O(4) quantum rotors on the honeycomb lattice with second neighbours

Each site of the infinite honeycomb lattice with second neighbours (short bonds to first and long bonds to second neighbours) has a unit vector n with 4 components, whose squared angular momentum L² has levels l(l + 2). A site has 3 short bonds and 6 long bonds.
H = ½ Σ L_i² − 2 Σ_short n_i·n_j − ½ Σ_long n_i·n_j.
Bound the ground-state energy per site, e.

Bounds are rounded outwards (lower ones down, upper ones up). Gaps come from the printed bounds.

Write the coupling as −(9/2)n·γn, where the matrix γ has 2/9 on short bonds and 1/18 on long bonds. Then −1 ≤ γ ≤ 1, and dropping L² gives e ≥ −9/2. Next give each bond the share |γ_ij| of its ends' kinetic energy. Its ground state is rotation invariant, and there it is |γ_ij| times the pendulum L² − 9 cos θ, with cos θ = n_i·n_j, which is tridiagonal on the zonal harmonics C_l, since cos θ C_l = ((l + 2)C_(l+1) + l C_(l−1))/(2l + 2). Its off-diagonal entries are negative, so putting any positive numbers in place of the C_l bounds it by the least ratio of a row's value to its C_l. Successive ratios C_l/C_(l−1) = 0.441, 0.277, 0.187, 0.16, 1, 1, … give at least −3.973. The shares add up to ½ per site, so e ≥ −1.987.

Completing a square gives L_i² ≥ div F_i − F_i² for any tangent field F_i. For a matrix B = b(γ), let F_i be the part of (Bn)_i tangent to the sphere, and s = n_i·(Bn)_i. Then L_i² ≥ 3(B_ii − s) + s² − (Bn)_i², and s² − 3s ≥ −9/4. What is left of H is a quadratic form in unit vectors, which its extreme eigenvalue bounds, so
e ≥ (3/2) tr b − 9/8 − ½ max(b² + 9γ),
with the trace taken per site and the maximum over −1 ≤ γ ≤ 1. Closed walks, with steps u = 2/9 and v = 1/18, give tr γ² = 3u² + 6v² = 1/6, tr γ³ = 18u²v + 12v³ = 25/486, tr γ⁴ = 15u⁴ + 180u²v² + 90v⁴ ≈ 0.0649, tr γ⁵ = 240u⁴v + 1260u²v³ + 360v⁵ ≈ 0.0434 and tr γ⁶ = 93u⁶ + 3240u⁴v² + 9450u²v⁴ + 2040v⁶ ≈ 0.0401, while tr γ = 0.
b = 2.63 − 1.71γ has tr b = 2.63 and b² + 9γ = 6.9169 + 0.0054γ + 2.9241γ² ≤ 9.847, so e ≥ −2.104.
b = 3 − 1.71γ − 0.94γ² has tr b ≈ 2.84333 and b² + 9γ = 9 − 1.26γ − 2.7159γ² + 3.2148γ³ + 0.8836γ⁴ ≤ 9.123, so e ≥ −1.422.
b = 3.01 − 1.55γ − 0.75γ² − 0.44γ³ has tr b ≈ 2.86237 and b² + 9γ = 9.0601 − 0.331γ − 2.1125γ² − 0.3238γ³ + 1.9265γ⁴ + 0.66γ⁵ + 0.1936γ⁶ ≤ 9.074, so e ≥ −1.369.
The spherical model's b = √(9 − 9γ) has tr b ≥ 2.9057 by Gauss quadrature, so e ≥ −1.267, which is the spin-wave energy less 9/8.

From above, independent rotors with |ψ|² = exp(κ cos θ) have ⟨cos θ⟩ = m(κ) = I₂(κ)/I₁(κ) and energy (3/8)κm − (9/2)m². At κ = 4.7, m = 0.7032 and e ≤ −0.985. If |ψ|² is the distribution of the directions of correlated Gaussian vectors, the bound is only −0.769.

The table collects the lower bounds, by the degree of b. Gaps to −0.985 are relative to the best trial state's |e|, 0.985.
method | e ≥ | gap | seconds
single bonds | −1.987 | 102% | –
degree 1 | −2.104 | 114% | 0.003
degree 2 | −1.422 | 44% | 0.009
degree 3 | −1.369 | 39% | 0.006
degree 5 | −1.295 | 31% | 0.01
degree 8 | −1.274 | 29% | 0.06
square root | −1.267 | 29% | 0.2
So −1.267 ≤ e ≤ −0.985. Second-order perturbation theory gives −(3/2 × 4 + 3 × 1/4)/12 ≈ −0.563, above a trial state. Spin waves give −9/2 + 3/2 × 2.906 ≈ −0.14, above a trial state.

With N components, the coupling scaled as N(N − 1), and the better lower bound's gap relative to the size of the upper bound:
N | factor | e ≥ (bonds) | e ≥ (square root) | e ≤ | state | gap
2 | 1/6 | −0.355 | −0.282 | −0.199 | product | 42%
3 | 1/2 | −1.017 | −0.696 | −0.527 | product | 32%
5 | 5/3 | −3.27 | −2.00 | −1.57 | product | 27%
9 | 6 | −11.48 | −6.53 | −5.27 | product | 24%
16 | 20 | −37.78 | −20.67 | −18.32 | Gaussian | 13%
32 | 248/3 | −154.89 | −82.63 | −77.83 | Gaussian | 6.2%